Local energies of the spin-1 XXZ chain with a field along x

Each site n ∈ ℤ has a spin Sₙ of length 1 (ħ = 1), and

H = Σₙ [−(SˣₙSˣₙ₊₁ + SʸₙSʸₙ₊₁) − 3 SᶻₙSᶻₙ₊₁ − 2 Sˣₙ].

Bound the ground-state energy per site, e, by Barta's inequality with Jastrow functions.

Bounds are rounded outwards (lower ones down, upper ones and ⟨H⟩ up), but a fraction's decimal after ≈ is rounded to the nearest. Gaps come from the printed bounds.

No off-diagonal element in the z basis is positive. The ground state is then nonnegative, so for any ψ > 0, e is an average of the local energy Hψ/ψ per site over configurations, and at least its minimum. For spins of length s and z component m, put ψ = φ Π √binomial(2s, s + m). A step from m to m ± 1 then contributes s ∓ m in place of a square root. In patterns, +, 0 and − are m = 1, 0 and −1.

For φ = 1 the local energy is −5 on the repeated pattern +, −3 on 0, −1 on +−, −11/3 on ++0 and −4 on +++0, and a search of all patterns finds nothing lower than −5.

For φ = Πₙ u^((Sᶻₙ)²), lowering Sᶻₙ and raising Sᶻₙ₊₁ multiplies φ by u^(−2Sᶻₙ + 2Sᶻₙ₊₁ + 2); lowering Sᶻₙ, by u^(−2Sᶻₙ + 1) (with the values before the move).

pattern | local energy | at u = 4/3
+ | −3 − 2u⁻¹ | −4.5000
0 | −2u − u² | −4.4444
+0 | −1 − u⁻¹ − u | −3.0833
+− | 3 − 2(u⁻² + u⁻¹) | 0.3750
+++0 | −2 − 1.5u⁻¹ − 0.5u | −3.7917

Each piece of the local energy depends on at most two consecutive spins, so a configuration is a path through overlapping words, and the lowest is a cycle. The table shows a few, including the lowest from a search of them all, the pattern +, so e ≥ −4.5. In units of 1/72, the pieces that depend on a word's last spin and on none later add up to −324 on ++, −264 on +0, 27 on +−, −180 on 0+, −320 on 00, −180 on 0−, 27 on −+, −264 on −0, −324 on −−. Each is at least −324.

For φ = Πₙ u^((Sᶻₙ)²) v^(SᶻₙSᶻₙ₊₁), lowering Sᶻₙ and raising Sᶻₙ₊₁ multiplies φ by u^(−2Sᶻₙ + 2Sᶻₙ₊₁ + 2) v^(−Sᶻₙ₋₁ + Sᶻₙ − Sᶻₙ₊₁ + Sᶻₙ₊₂ − 1); lowering Sᶻₙ, by u^(−2Sᶻₙ + 1) v^(−Sᶻₙ₋₁ − Sᶻₙ₊₁).

pattern | local energy | at u = 5/4, v = 7/5
+ | −3 − 2u⁻¹v⁻² | −3.8163
0 | −2u − u²v⁻¹ | −3.6161
+0 | −u⁻¹ − v − 0.5(uv⁻² + uv²) | −3.7439
+− | 3 − 2(u⁻²v³ + u⁻¹v²) | −3.6483

With words of four spins, the search finds no cycle below the pattern +, so e ≥ −187/49 ≈ −3.8163.

For φ = Πₙ u^((Sᶻₙ)²) v^(SᶻₙSᶻₙ₊₁) w^(SᶻₙSᶻₙ₊₂), lowering Sᶻₙ and raising Sᶻₙ₊₁ multiplies φ by u^(−2Sᶻₙ + 2Sᶻₙ₊₁ + 2) v^(−Sᶻₙ₋₁ + Sᶻₙ − Sᶻₙ₊₁ + Sᶻₙ₊₂ − 1) w^(−Sᶻₙ₋₂ + Sᶻₙ₋₁ − Sᶻₙ₊₂ + Sᶻₙ₊₃); lowering Sᶻₙ, by u^(−2Sᶻₙ + 1) v^(−Sᶻₙ₋₁ − Sᶻₙ₊₁) w^(−Sᶻₙ₋₂ − Sᶻₙ₊₂).

pattern | local energy | at u = 24/19, v = 25/17, w = 13/12
+ | −3 − 2u⁻¹v⁻²w⁻² | −3.62383
0 | −2u − u²v⁻¹ | −3.6113
+0 | −u⁻¹w⁻² − vw⁻² − 0.5(uv⁻² + uv²) | −3.5855
+− | 3 − 2(u⁻²v³w⁻⁴ + u⁻¹v²w⁻²) | −2.8119
++0 | −1 − (4/3)u⁻¹v⁻¹w⁻¹ − (2/3)w − (1/3)(uv⁻²w⁻² + uv²w²) | −3.6193
++0+0 | −1 − 0.8u⁻¹v⁻¹w⁻¹ − 0.4(u⁻¹w⁻² + vw⁻¹ + uv⁻²w⁻¹ + uv²w) | −3.6098

With words of six spins, the search finds no cycle below the pattern +, so e ≥ −3.6239.

A matrix-product state of bond dimension 16 gives e ≤ −3.508. Each row below optimizes one factor for every product of z components of its type and of even degree. The factors printed above were simplified, so a row of the same type can do better. A gap is the distance to −3.508 as a fraction of |e| ≈ 3.508.

products | factors | e ≥ | gap | some lowest patterns | ⟨H⟩ in ψ | time
one site | 1 | −4.490 | 28% | +, 0 | −2.833 | 0.01 s
pairs, distance ≤ 1 | 2 | −3.783 | 7.8% | +, 0, +0 | −3.233 | 0.01 s
pairs, distance ≤ 2 | 3 | −3.621 | 3.2% | +, 0, ++0 | −3.324 | 0.01 s
pairs, distance ≤ 3 | 4 | −3.592 | 2.4% | +, +0, +++0 | −3.353 | 0.05 s
pairs, distance ≤ 4 | 5 | −3.581 | 2.1% | +, ++00, ++−− | not computed | 0.6 s
degree ≤ 4, distance ≤ 2 | 8 | −3.578 | 2.0% | +, 0, ++0 | −3.369 | 0.05 s
degree ≤ 4, distance ≤ 3 | 17 | −3.538 | 0.86% | +, 0, +0 | −3.418 | 0.3 s

So local energies and that state give −3.538 ≤ e ≤ −3.508. The lower bound comes from the optimized factors of the row “degree ≤ 4, distance ≤ 3”, by a separate certificate that is not printed. For comparison, locally translation-invariant density matrices on four spins give e ≥ −3.520 (0.1 s), a gap of 0.012, which is 2.5 times narrower than the 0.030 of local energies. Altogether, with those density matrices, −3.520 ≤ e ≤ −3.508.